The dipole moment μ_z of the aniline radical cation from energy bounds alone

The aniline radical cation, C₆H₇N⁺, is the planar ring C(NH₂)–CH–CH–CH–CH–CH, numbered 1 to 6 in that order, with N7 on C1. The ring atoms lie on a circle in the yz plane, with z pointing from its centre to C1 and numbers increasing from +z towards +y, and outside bonds are radial (120° angles within substituents). Its bonds, and their symmetric copies, are C1–C2 = 1.44, C2–C3 = 1.38, C3–C4 = 1.42, C1–N7 = 1.34, N–H = 1.01 and C–H = 1.09 Å. Ĥ is the Coulomb Hamiltonian of 7 π electrons (42 more are frozen) in 7 orbitals: π₁² π₂² π₃² π₄¹ of Hartree–Fock (ROHF) in cc-pVDZ, and the 3 virtual π combinations closest to the STO-3G space. Its rounded integrals define a finite-basis problem, not the continuum one. Energies are in mEh, with totals counted from E(ROHF) = −285.510 Eh. The spin-averaged Fock levels are π₁ −738 (40% on N7), π₂ −629 (33% on N7), π₃ −541 (26% each on C2 and C6), π₄ −357 (37% on C4), π₅ 47 (39% on C1), π₆ 56 (26% each on C3 and C5) and π₇ 257 (17% each on C3 and C5). Percentages are uncertified weights of orbitals on atoms and, below, of vectors in excitations i → a of the ROHF determinant (only the largest are listed).

ψ is the lowest of 404 ²B₁ states (in C₂v), and A is the dipole moment μ_z, Σqz over all charges q, about the centre of nuclear charge (in D). Operators are projected on these states. Enclose ⟨A⟩ in ψ from the concavity of the lowest energy of Ĥ + λA, using a sharp floor under the second level and these trial states, found anew at each λ in fixed orbitals: Ritz vectors in the Hartree–Fock determinant's Krylov spaces. Bounds are rounded outwards. Widths are taken from the printed bounds; other table entries, intermediate steps and diagnostics use unrounded values.

As exceptions, the worked example's bounds on ⟨A⟩, its δ, each λ* and ratios quoted in the text come from the printed numbers. The Ritz bound U is rounded up, and Temple's L down.

Shell by shell, ROHF gives 8.079 (frozen electrons) − 2×5.361 (π₁) − 2×0.339 (π₂) + 2×2.050 (π₃) + 1.129 (π₄) ≈ 1.91. A's spectrum lies between A₋ = −26.2 and A₊ = 47.4. With ψ as a trial state, the lowest ²B₁ level of Ĥ + λ(A − 1.9) obeys E₀(λ) ≤ E₀(0) + λ(⟨A⟩ − 1.9). So ⟨A⟩ is enclosed by a Ritz bound U ≥ E₀(0) and Temple's L = E − σ²/(β − E) ≤ E₀(±λ), where E and σ are a trial state's mean energy and spread. β is the second level (at λ = 0, 73% π₂ → π₄) rounded down, and is proved by an untimed Cholesky factorization after lifting the lowest state. λ is in mEh per D.

Krylov 6 (6 functions) has U = −68.35. At λ = 2, L = −66.739 − 10.632²/(70 + 66.739) ≈ −67.57, so ⟨A⟩ ≥ 1.9 + (−67.57 + 68.35)/2 ≈ 2.2. At λ = −2, L = −71.609 − 18.302²/(66 + 71.609) ≈ −74.05, so ⟨A⟩ ≤ 1.9 + (−68.35 + 74.05)/2 ≈ 4.8.
λ | E | σ | β | L | ⟨A⟩
−10 | −99.83 | 25.5 | 33 | −104.75 | ≤ 5.6
−5 | −79.45 | 21.4 | 57 | −82.80 | ≤ 4.8
−2 | −71.61 | 18.3 | 66 | −74.05 | ≤ 4.8
−1 | −69.78 | 16.8 | 68 | −71.84 | ≤ 5.4
−0.5 | −69.02 | 16.0 | 68 | −70.88 | ≤ 7.0
0 | −68.36 | 15.0 | 69 | −70.00 | –
0.5 | −67.80 | 14.0 | 69 | −69.23 | ≥ 0.1
1 | −67.34 | 12.9 | 70 | −68.56 | ≥ 1.6
2 | −66.74 | 10.6 | 70 | −67.57 | ≥ 2.2
5 | −67.29 | 6.84 | 69 | −67.64 | ≥ 2.0
10 | −75.79 | 18.2 | 61 | −78.23 | ≥ 0.9

Summed over excited states, the uncertified curvature −E₀″(0) is χ = 2×2.95²/138 (73% π₂ → π₄) + 2×4.55²/247 (61% π₄ → π₅) + 2×1.87²/365 (18% π₄ → π₇) + 2×3.08²/386 (26% π₂ → π₅) + … ≈ 0.407. If the uncertainty δ = U − L(0) = 1.65 and χ stayed constant, ±λ would give a width of 2δ/λ + χλ, which is least, 2.3, at λ* = √(3.30/0.407) ≈ 2.8. Of the actual 2.6, rounding aside, about 53% comes from the errors of L, 33% from curvature and the rest from the error of U. Upper bounds E cannot replace L: doing so at λ = ±0.2 would claim [3.078, 3.160], and miss the true 3.196.

For each trial space, trying round λ in a range set by λ*, the excitation gap and A's spread, and with the width in units of 1.29, the distance from ROHF's 1.91 to the uncertified true 3.20:
trial | dimension | ms each | δ | λ* | best λ tried | lower | upper | width
ROHF | 1 | <0.1 | 750 | 61 | ±10 | A₋ | A₊ | 57
Krylov 2 | 2 | 0.2 | 68 | 18 | ±10 | −8 | 18 | 20
Krylov 4 | 4 | 0.4 | 5.6 | 5.2 | ±5 | 1.3 | 6.6 | 4.1
Krylov 6 | 6 | 0.6 | 1.6 | 2.8 | ±2 | 2.2 | 4.8 | 2.0
Krylov 8 | 8 | 0.7 | 0.26 | 1.1 | ±1 | 2.76 | 3.69 | 0.72
Krylov 12 | 12 | 1 | 0.026 | 0.36 | ±0.5 | 3.04 | 3.36 | 0.25
Krylov 16 | 16 | 1 | 0.00056 | 0.052 | ±0.05 | 3.174 | 3.218 | 0.034

From Krylov 6 to Krylov 16, δ shrinks 2900-fold and the width 59-fold. The ROHF value, 1.9082, is first excluded by Krylov 6, and Krylov 16 proves that correlation in this space raises ⟨A⟩ by 1.265 to 1.310 D. ⟨A⟩ is positive, as Krylov 4 is the first to prove. Of the uncertified shift, 1.29, changes of occupation (chiefly π₂ −0.058, π₃ −0.079, π₅ +0.047, π₆ +0.074 and π₇ +0.032) supply 0.29. The other 1.00 is off-diagonal, A_pq times the density matrix, with its largest terms from π₂–π₄ (2×5.67×0.0630 ≈ 0.71) and π₄–π₅ (2×4.43×0.0303 ≈ 0.27).